The one-dimensional soft-Coulomb model of [Be–Li]³⁺

Four electrons on a continuous line repel by w(r) = 1/√(r² + 1), in atomic units. Fixed nuclei of charges 4 and 3 at x = −2 and 2 attract each with v(x) = −4/√((x + 2)² + 1) − 3/√((x − 2)² + 1). E is the lowest triplet. Nuclear repulsion is not included.

Bounds, including those on v and orbital energies, are rounded outwards (lower ones down, upper ones up). Gaps come from the printed numbers.

Cutting the line at ±10 with Neumann conditions can only lower E, and v ≥ −0.746 outside. With one, two, three or four electrons out there, their repulsion dropped and the rest bounded as below, the energy is at least −9.950 − 0.746 = −10.696, −7.166 − 2 × 0.746 = −8.658, −3.969 − 3 × 0.746 = −6.207 or −4 × 0.746 = −2.984. So a lower bound for |x| < 10 holds on the whole line, up to −10.696.

At the nuclei, v(−2) = −4 − 3/√17 = −4.728 and v(2) = −4/√17 − 3 = −3.970. Inside the cuts, orbitals 1 to 5 have energies of at least −3.969, −3.377, −2.858, −2.349, −1.885. Dropping w gives E ≥ −2 × 3.969 − 3.377 − 2.858 = −14.173.

A preliminary trial state gives E ≤ −11.41. Bazley's inequality w ≥ P[P(w + c)⁻¹P]⁻¹P − c holds for any projection P and shift c > 0. If P keeps the orbital products with energy under the cutoff −11.41 + 6c, all others stay at or above −11.41, and a finite matrix gives the bound. Projected singly, the pairs in the orbitals (1,1,2,3), even or odd under exchange, would trade means for harmonic means:
pair | number | ⟨w⟩ | 1/⟨1/(w + 0.1)⟩ − 0.1
(1,1) even | 1 | 0.804 | 0.760
(1,2) odd | 1.5 | 0.310 − 0.010 ≈ 0.300 | 0.279
(1,2) even | 0.5 | 0.310 + 0.010 ≈ 0.320 | 0.287
(1,3) odd | 1.5 | 0.584 − 0.077 ≈ 0.507 | 0.445
(1,3) even | 0.5 | 0.584 + 0.077 ≈ 0.661 | 0.544
(2,3) odd | 1 | 0.433 − 0.062 ≈ 0.371 | 0.320
First order is about −14.173 + 0.804 + 1.5 × 0.300 + 0.5 × 0.320 + 1.5 × 0.507 + 0.5 × 0.661 + 0.371 ≈ −11.297. The cutoff −10.81 keeps 93 triplets and gives −11.437. The best trial state's main configurations in the first eight orbitals have these uncertified weights.
orbitals | energy | in that matrix's lowest state | in the best trial state
(1,1,2,3) | −2 × 3.969 − 3.377 − 2.858 = −14.173 | 0.8397 | 0.8363
(1,1,2,4) | −2 × 3.969 − 3.377 − 2.349 = −13.664 | 0.0870 | 0.0874
(1,1,2,5) | −2 × 3.969 − 3.377 − 1.885 = −13.200 | 0.0451 | 0.0456
(1,2,3,4) | −3.969 − 3.377 − 2.858 − 2.349 = −12.553 | 0.0125 | 0.0133
(1,1,3,4) | −2 × 3.969 − 2.858 − 2.349 = −13.145 | 0.0062 | 0.0063
(1,2,3,3) | −3.969 − 3.377 − 2 × 2.858 = −13.062 | 0.0040 | 0.0037
(1,2,3,5) | −3.969 − 3.377 − 2.858 − 1.885 = −12.089 | 0.0017 | 0.0022
all others | – | 0.0038 | 0.0052

Rayleigh–Ritz with walls at ±10 gives upper bounds, and gaps are relative to w's effect, 2.75.
c | cutoff | Neumann states | lower | upper | gap | time
0.1 | −10.81 | 93 | −11.437 | −11.419 | 0.65% | 60 ms
0.3 | −9.61 | 265 | −11.4270 | −11.4208 | 0.23% | 0.11 s
0.7 | −7.21 | 1405 | −11.4227 | −11.4215 | 0.044% | 1.1 s
So −11.4227 ≤ E ≤ −11.4215. The trial state has ⟨Σw⟩ ≈ 2.61 and largest natural occupations 1.994, 1.000, 0.998, 0.006, with 2.50 and 1.50 electrons nearest to x = −2 and 2.

Moving the two nuclei gives:
distance | nuclear repulsion | that plus E
3 | 12w(3) = 3.7947 | [−8.3439, −8.3411]
3.5 | 12w(3.5) = 3.2967 | [−8.4500, −8.4472]
4 | 12w(4) = 2.91043 | [−8.5123, −8.5110]
4.5 | 12w(4.5) = 2.6032 | [−8.5525, −8.5464]
5.5 | 12w(5.5) = 2.1466 | [−8.5805, −8.5742]
The total falls at each step outwards.